Ground state of 10 particles with the Coulomb repulsion 1/r on an open cylinder

10 identical classical particles lie on the cylinder ρ = 1, 0 ≤ z ≤ 1 (ρ is the distance from the z axis). Each of the 45 pairs adds v = 1/r, with r the straight-line distance. Enclose the lowest energy E₀ over all configurations.

Bounds, including the cost of any other n, are rounded outwards (lower ones down, upper ones up). Gaps come from the printed bounds.

The tangent in r² at r = 1.67 gives v ≥ 0.8982 − 0.10736r² (rounded outwards). All points lie in a ball of squared radius 1.25, so Σ_pairs r² ≤ 125, and E₀ ≥ 26.99. A regular 10-gon at ρ = 1 has the distances 0.618, 1.176, 1.618, 1.902, 2. Unrounded, they give v = 1.618, 0.8507, 0.6180, 0.5257, 0.5000, so E₀ ≤ 38.63.

The best of 600 numerical descents (point group D5d), with its particles grouped by place on the meridian, and with distances and energies from the unrounded positions:
particles | ρ | z | azimuths φ (°) | nearest r | Σv within
5 | 1 | 0 | 0 72 144 216 288 | 1.176 | 6.88191
5 | 1 | 1 | 36 108 180 252 324 | 1.176 | 6.88191
Pairs between rows add 15.99989. The total, verified and rounded up, gives E₀ ≤ 29.76371.

Let K(x, x′) = Σ_m K_m(s, s′) cos m(φ − φ′), s being the place on the meridian. If each K_m is a positive semidefinite form in a few functions of s, then Σ_ij K, with i = j included, is a sum of squares. Subtracting it and sharing the one-body terms among the pairs gives E₀ ≥ 45 min [v − 2K(x, x′) + W(x) + W(x′)] with W = −K(x, x)/9. With functions adapted to the trial configuration above, a semidefinite program picks K at sampled positions, and the minimum is then bounded rigorously on small cells that cover all positions. Its dual, the relaxed optimum, is a pair distribution that no configuration need have. The table gives its (uncertified) particle count and mean z in zones cut midway between the rows above. Gaps are relative to 10a|v′(a)| = 8.47, with a = 1.18 the median nearest distance.
functions for m = 0, 1, … | relaxed optimum | lower bound | gap | seconds
3 1 1 | 5 at ≈0, 5 at 1 | 27.87 | 22% | 6.8
3 2 2 1 | 5 at ≈0, 5 at 1 | 29.589 | 2.1% | 6.5
4 3 3 3 2 1 | 5 at ≈0, 5 at 1 | 29.76342 | 0.0034% | 6.9

A harmonic costs nothing on a thin ring where its own sum vanishes. On the trial's first row of 5, the unrounded angles give Σ_ij cos m(φ − φ′) = 0, 0, 0, 0, 25 for m = 1 to 5. Most of the best kernel's gap of 0.00029 is lost in passing from sampled positions to whole cells.

The number n of particles with z < 0.5 is 5 in the trial and 5 in the best kernel's relaxed optimum. Once n is fixed, pairs with two, one or no particles there can have separate minima. For n = 5 a new kernel gives 10 × 0.67877542 + 25 × 0.6476035 + 10 × 0.67856295 ≥ 29.76347. One more kernel is made for n = 0 to 4 together and one for n = 6 to 10 together (17 s in all), and each n takes the best bound from any kernel, the earlier ones included:
n | E, at least
0 to 2 | 31.68614
3 | 30.95695
4 | 30.17565
5 | 29.76347
6 | 30.17588
7 | 30.96112
8 to 10 | 31.70297
Every ground state thus has n = 5, and any other n costs at least 0.41 more. In all, 29.76347 ≤ E₀ ≤ 29.76371, a gap of 0.0028% against the tangent's 33%.